A one-dimensional cluster A₃BC with contact forces

The real line holds three bosons A of mass 1, one particle B of mass 1 and one particle C of mass 1. H = Σpᵢ²/2mᵢ + Σgᵢⱼδ(xᵢ − xⱼ) over ten pairs (ħ = 1), where g(AA) = −1, g(AB) = −1, g(AC) = 0 and g(BC) = −2. Is A₃BC stable, and where is the bottom E of its spectrum?

Decimal bounds, including those on the margin of stability, are rounded outwards (lower ones down, upper ones up). Percentages come from the printed bounds.

A pair of reduced mass μ has the cusp exp(−κ|x|), with κ = −μg: κ(AA) = 1 × 1/2 = 1/2, κ(AB) = 1 × 1/2 = 1/2, κ(AC) = 0 × 1/2 = 0 and κ(BC) = 2 × 1/2 = 1. So A₂ is bound at −½ × 1/2 × 1 = −1/4, AB is bound at −½ × 1/2 × 1 = −1/4 and BC is bound at −½ × 1 × 2 = −1.

Hall–Post: the internal kinetic energy is the sum of the pairs' relative ones with weights (mᵢ + mⱼ)/5, and each weight divides that pair's energy. That gives E ≥ −3 × (1/4)/(2/5) − 3 × (1/4)/(2/5) − 1/(2/5) = −25/4 = −6.2500.

Barta: E is at least the least Hψ/ψ of any positive ψ. The product ψ of the ten cusps cancels every δ, and decays in each gap at the rate a = Σκ of the pairs spanning it. With vᵢ = −∂ᵢ ln ψ/mᵢ, the ten orderings up to reflection have
ordering | a | v | Hψ/ψ = −Σ½mv² | probability
AAABC | 3/2, 2, 3/2, 1 | −3/2, −1/2, 1/2, 1/2, 1 | −2 | 1/4
AAACB | 3/2, 2, 3/2, 5/2 | −3/2, −1/2, 1/2, −1, 5/2 | −5 | 1/10
AABAC | 3/2, 2, 5/2, 1 | −3/2, −1/2, −1/2, 3/2, 1 | −3 | 3/20
AABCA | 3/2, 2, 5/2, 3/2 | −3/2, −1/2, −1/2, 1, 3/2 | −3 | 1/10
AACAB | 3/2, 2, 3, 5/2 | −3/2, −1/2, −1, 1/2, 5/2 | −5 | 1/20
AACBA | 3/2, 2, 3, 3/2 | −3/2, −1/2, −1, 3/2, 3/2 | −4 | 1/12
ABAAC | 3/2, 3, 5/2, 1 | −3/2, −3/2, 1/2, 3/2, 1 | −4 | 1/10
ABACA | 3/2, 3, 5/2, 3/2 | −3/2, −3/2, 1/2, 1, 3/2 | −4 | 1/15
ACAAB | 3/2, 5/2, 3, 5/2 | −3/2, −1, −1/2, 1/2, 5/2 | −5 | 1/25
BAAAC | 5/2, 3, 5/2, 1 | −5/2, −1/2, 1/2, 3/2, 1 | −5 | 3/50
The least value, in AAACB, AACAB, ACAAB and BAAAC, proves E ≥ −5. The probabilities go as 1/Πa, and averaging gives E ≤ −7/2 = −3.5000.

The v need not be a gradient. Squaring ∂ᵢ + mᵢvᵢ proves E ≥ −max Σ½mv² whenever the separation speeds of two neighbours, before and after their exchange, add up to at least −2g: 2 for AA, 2 for AB, 0 for AC and 4 for BC. The optimum rounds to this, with v reversed and negated in mirror images.
ordering | v | Σ½mv²
AAABC | −1.78, −0.78, 0.22, 0.5, 1.82 | 3.6938
AAACB | −1.49, −0.49, 0.51, −0.6, 2.08 | 3.70335
AABAC | −1.73, −0.73, −0.25, 1.47, 1.26 | 3.6684
AABCA | −1.66, −0.66, −0.47, 1.3, 1.51 | 3.6911
AACAB | −1.41, −0.41, −0.72, 0.39, 2.13 | 3.6818
AACBA | −1.47, −0.47, −0.93, 1.3, 1.56 | 3.68515
ABAAC | −1.71, −1.12, 0.4, 1.4, 1.05 | 3.7005
ABACA | −1.63, −1.27, 0.54, 1, 1.35 | 3.69195
ACAAB | −1.29, −0.82, −0.51, 0.49, 2.13 | 3.6868
BAAAC | −2.03, −0.62, 0.38, 1.38, 0.91 | 3.6911
In AAABC, for instance, AA has 2 × 1 = 2, AB has 0.28 + 1.72 = 2 with AABAC and BC has 1.32 + 2.68 = 4 with AAACB. Hence E ≥ −3.70335.

For an upper bound, let the rate in a gap depend freely on the two groups that it separates: a = 1.6 for A–A₂BC, 2.2 for B–A₃C, 1.3 for C–A₃B, 2.2 for A₂–ABC, 2.9 for AB–A₂C, 2.6 for AC–A₂B and 1.8 for BC–A₃.
ordering | probability, rounded to sum to 1 | v | Σ½mv² | contacts Σga
AAABC | 0.1865 | −1.6, −0.6, 0.4, 0.5, 1.3 | 2.510 | −1.6 − 2.2 − 1.8 − 2.6 = −8.2
AAACB | 0.1102 | −1.6, −0.6, 0.4, −0.4, 2.2 | 4.040 | −1.6 − 2.2 − 4.4 = −8.2
AABAC | 0.1291 | −1.6, −0.6, −0.4, 1.3, 1.3 | 3.230 | −1.6 − 2.2 − 2.6 = −6.4
AABCA | 0.1049 | −1.6, −0.6, −0.4, 1, 1.6 | 3.320 | −1.6 − 2.2 − 5.2 = −9
AACAB | 0.0684 | −1.6, −0.6, −0.7, 0.7, 2.2 | 4.370 | −1.6 − 2.2 = −3.8
AACBA | 0.0941 | −1.6, −0.6, −0.7, 1.3, 1.6 | 3.830 | −1.6 − 5.8 − 1.6 = −9
ABAAC | 0.0980 | −1.6, −1.3, 0.3, 1.3, 1.3 | 3.860 | −1.6 − 2.9 − 2.6 = −7.1
ABACA | 0.0796 | −1.6, −1.3, 0.3, 1, 1.6 | 3.950 | −1.6 − 2.9 = −4.5
ACAAB | 0.0579 | −1.6, −1, −0.3, 0.7, 2.2 | 4.490 | −2.9 − 2.2 = −5.1
BAAAC | 0.0713 | −2.2, −0.7, 0.3, 1.3, 1.3 | 4.400 | −2.2 − 2.9 − 2.6 = −7.7
The unrounded entries give E ≤ −3.6041, and sums of 3, 8 and 24 such functions, with identical particles told apart and then symmetrized, give −3.6181, −3.6340 and −3.6385 (3.2 s).

Against E ≤ −3.6385, relative gaps are 72% for Hall–Post, 37% for Barta and 1.4% for the unrounded v, whose bound is −3.6898 (30 ms). Uncertified, the optimum's multipliers (and the trial state) give probability 0.142 (0.167) to AAABC, 0.121 (0.124) to AABAC and 0.125 (0.110) to AAACB, the trial state's three likeliest orderings, while ⟨δ⟩ is 0.85 (0.85) for AA, 0.89 (0.87) for AB, 0.57 (0.61) for AC and 1.09 (1.06) for BC.

The same bound on the fragments gives thresholds of −5/2 for C + A₃B, at least −2.1269 for A + A₂BC, −2 for BC + A₃, at least −1.5602 for A₂ + ABC, at least −1.0001 for B + A₃C, −1 for AC + A₂B and at least −0.5001 for AB + A₂C. So A₃BC is stable, by at least 1.1385 and at most 1.1898, against C + A₃B.